An electron around a charged core in a spherical shell: local-energy bounds

In effective atomic units, H = −½∇² − 0.0625/r⁴ − 2/r acts in the 3D continuum region 0.5 < r < 1, with ψ = 0 on both walls. The core's polarizability is 0.125. Bound E, the lowest level with ℓ = 2, from both sides. Levels are counted within that sector.

Bounds, including intermediate ones, are rounded outwards (lower ones down, upper ones up). Gaps and shortfalls come from the printed numbers.

Since −0.0625/r⁴ − 2/r ≥ −5, and the lowest level without it is at least 25.28, E ≥ 20.28. The term −0.0625/r⁴ is at least −1. Removing the walls at r = 0.5 and 1 lowers every level, to the Coulomb level n = 2 + 1 = 3, so E ≥ −2²/(2·3²) − 1 ≥ −1.223. A share 0.094 of the kinetic energy holds −2/r above its level n = 3, −(2/9)/0.094. The other 0.906 sees the empty cavity, whose lowest level exceeds 25.28, so E ≥ 0.906·25.28 − (2/9)/0.094 − 1 ≥ 19.53.

Put r = 0.5 + ½x and write the radial function as f(x)/r. On 0 < x < 1,
  Hf = [−(2 + 8x + 12x² + 8x³ + 2x⁴)f″ + (7 + 12x − 4x³)f]/(1 + 4x + 6x² + 4x³ + x⁴).
The boundary conditions are f(0) = 0 and f(1) = 0. If f > 0 inside, E lies between the extremes of the local energy e = Hf/f (Barta). For e to stay finite, f needs f″(0) = 0 and f″(1) = 0.

Degree 4 allows:
  f = x(1 − x)(1 + x − x²) = x − 2x³ + x⁴,
  f′ = 1 − 6x² + 4x³,
  f″ = −12x + 12x²,
  (1 + 4x + 6x² + 4x³ + x⁴)·Hf = 31x + 84x² + 34x³ − 69x⁴ − 60x⁵ − 16x⁶ − 4x⁷,
  e = (31 + 115x + 149x² + 80x³ + 20x⁴ + 4x⁵)/(1 + 5x + 9x² + 6x³ − x⁴ − 3x⁵ − x⁶).
Expand both polynomials in x^j(1 − x)^(6 − j):
j | numerator | denominator | ratio
0 | 31 | 1 | 31.0
1 | 301 | 11 | 27.4
2 | 1189 | 49 | 24.3
3 | 2446 | 112 | 21.8
4 | 2769 | 136 | 20.4
5 | 1641 | 80 | 20.5
6 | 399 | 16 | 24.9
The denominators are positive, so f has no other zero and e is a weighted mean of the ratios. Rows 4 and 0, rounded outwards, prove 20.3 ≤ E ≤ 31.0.

Degree 6 does better:
  f = x(1 − x)(15 + 15x − 4x² − 17x³ + 7x⁴) = 15x − 19x³ − 13x⁴ + 24x⁵ − 7x⁶,
  f′ = 15 − 57x² − 52x³ + 120x⁴ − 42x⁵,
  f″ = −114x − 156x² + 480x³ − 210x⁴,
  (1 + 4x + 6x² + 4x³ + x⁴)·Hf = 333x + 1404x² + 1523x³ − 1015x⁴ − 2592x⁵ − 693x⁶ + 688x⁷ + 324x⁸ + 28x⁹,
  e = (333 + 1737x + 3260x² + 2245x³ − 347x⁴ − 1040x⁵ − 352x⁶ − 28x⁷)/(15 + 75x + 146x² + 117x³ − 10x⁴ − 75x⁵ − 30x⁶ + 11x⁷ + 7x⁸).
Expand both polynomials in x^j(1 − x)^(8 − j):
j | numerator | denominator | ratio
0 | 333 | 15 | 22.200
1 | 4401 | 195 | 22.569
2 | 24743 | 1091 | 22.679
3 | 76930 | 3408 | 22.573
4 | 143883 | 6440 | 22.342
5 | 164665 | 7440 | 22.132
6 | 111597 | 5040 | 22.142
7 | 40368 | 1792 | 22.527
8 | 5808 | 256 | 22.688
Rows 5 and 8 prove 22.132 ≤ E ≤ 22.688.

The next level in the sector is Δ ≈ 59.4 higher. Polynomials fitted to flatten e about a numerical solution's energy, checked exactly, give:
degree | lower | upper | gap/Δ | seconds
6 | 22.17 | 22.57 | 0.0067 | 0.009
8 | 22.362 | 22.373 | 1.9e-4 | 0.02
10 | 22.367637 | 22.367653 | 2.7e-7 | 0.02

At E ≈ 22.37 the eigenfunction's series begins x − 1.28x³ − 0.667x⁴ + 1.04x⁵, and f/15 begins x − 1.27x³ − 0.867x⁴ + 1.6x⁵. The printed f of degree 6 has ⟨r⟩ ≈ 0.7527, against 0.7528 for the eigenfunction (both uncertified). Its bounds are 0.0094 Δ apart, while its mean energy is only 1.0e-6 Δ above E (from unrounded values). The comparison bounds fall short of the best upper bound by 0.035 Δ (potential's minimum), 0.40 Δ (free atom) and 0.048 Δ (shared kinetic energy).

Local-energy bounds on the lowest level at four values of ℓ:
ℓ | lower | upper
0 | 16.798 | 16.799
1 | 18.662 | 18.663
2 | 22.367 | 22.368
3 | 27.872 | 27.873
So E lies above the lowest levels of ℓ = 0 and 1, and below every level of ℓ = 3.